Sum-rule bounds on the Van Vleck susceptibility of HBCl⁺

HBCl⁺ is linear, in the order H–B–Cl along z. It has B–H = 1.19 Å and B–Cl = 1.60 Å. Ĥ is the Coulomb Hamiltonian of 8 electrons (14 more are frozen) in 8 orbitals: 6σ² 7σ² 2π⁴ of Hartree–Fock (RHF) in aug-cc-pVDZ, and the 4 virtual combinations spanning their coupled response to a magnetic field along x. Its rounded integrals define a finite-basis problem, not the continuum one. Energies are in Eh, with totals counted from E(RHF) = −484.470 Eh. The Fock levels are 6σ −0.972 (45% on Cl), 7σ −0.892 (40% on B), 2π −0.796 (87% on Cl), v₁ −0.155 (87% on B), v₂ 0.206, v₃ 0.315 and v₄ 0.365. Percentages are uncertified weights of orbitals on atoms and, below, of vectors in excitations i → a of the RHF determinant (only the largest are listed).

ψ is the lowest of 480 ¹A₁ states (in C₂v). An excited state n, at ω above it, has strength s = |⟨n|L_x|ψ⟩|², with the electrons' angular momentum taken about the centre of nuclear charge. Bound ξ_xx = ½Σs/ω in atomic units, from the sums m_k = Σsωᵏ, which are expectation values in ψ, and a sharp floor under ω. Bounds are rounded outwards. Widths are taken from the printed bounds; other table entries, intermediate steps and diagnostics use unrounded values.

L_x takes ψ into 444 excited ¹B₂ states, as 43% 7σ → v₁, 23% 7σ → v₃ and 19% 6σ → v₃. The lowest (96% 7σ → v₁) has ω ≥ Δ = 0.394. Both ψ and Δ come from an untimed diagonalization, and are then verified. The sums are m₀ = 9.66842, m₁ = 6.58682, m₂ = 5.10171 and m₃ = 4.32288. Putting every ω at Δ gives Unsöld's ξ_xx ≤ ½m₀/Δ = 4.8342/0.394 ≈ 12.3. The mean is a₁ = m₁/m₀ = 0.68127, so by convexity ξ_xx ≥ 4.8342/0.68127 ≈ 7.09. With the variance b₁² = m₂/m₀ − a₁² ≈ 0.06354, the worst case is a 2×2 matrix with elements a₁, b₁ and a* that has one level at Δ. That needs a* = 0.394 + 0.06354/(0.68127 − 0.394) ≈ 0.6152, so ξ_xx ≤ 4.8342/(0.68127 − 0.06354/0.6152) ≈ 8.37. From m₃ the true element is a₂ ≈ 0.6979, and 4.8342/(0.68127 − 0.06354/0.6979) ≈ 8.19 is a lower bound again. In general the sums through m_2k fix k Lanczos steps, and ξ_xx = ½m₀/(a₁ − b₁²/(a₂ − b₂²/…)). As the derivatives of 1/ω alternate in sign, this is too low when cut off after a_k (Gauss), and too high when closed by the a* that puts a pole at Δ (Radau):
k | a_k | b_k | a* | ξ_xx ≥ | ≤ | width/middle
1 | 0.6813 | 0.2521 | 0.6152 | 7.09 | 8.37 | 17%
2 | 0.6979 | 0.2602 | 1.212 | 8.19 | 8.31 | 1.5%
3 | 1.610 | 0.5173 | 1.066 | 8.272 | 8.289 | 0.21%
4 | 1.616 | 0.7244 | 1.348 | 8.2822 | 8.2861 | 0.047%
5 | 1.968 | 0.8227 | 1.485 | 8.28455 | 8.28548 | 0.011%

The 5 steps take 1 ms. At k = 2, Gauss puts the rounded strengths 4.994 at 0.437 and 4.675 at 0.942, and Radau 3.978 at 0.394, 5.430 at 0.860 and 0.260 at 1.337. The uncertified spectrum's main lines are 3.74 at 0.394 (96% 7σ → v₁), 2.20 at 0.869 (67% 2π → v₄) and 2.24 at 0.901 (59% 7σ → v₃). Radau's pole at Δ gives 61% of its bound, and the real level 57% of ξ_xx. The upper side has 15% of the unrounded slack.

For comparison, coupled Hartree–Fock with all electrons and all of aug-cc-pVDZ gives ξ_xx = 9.30 (uncertified).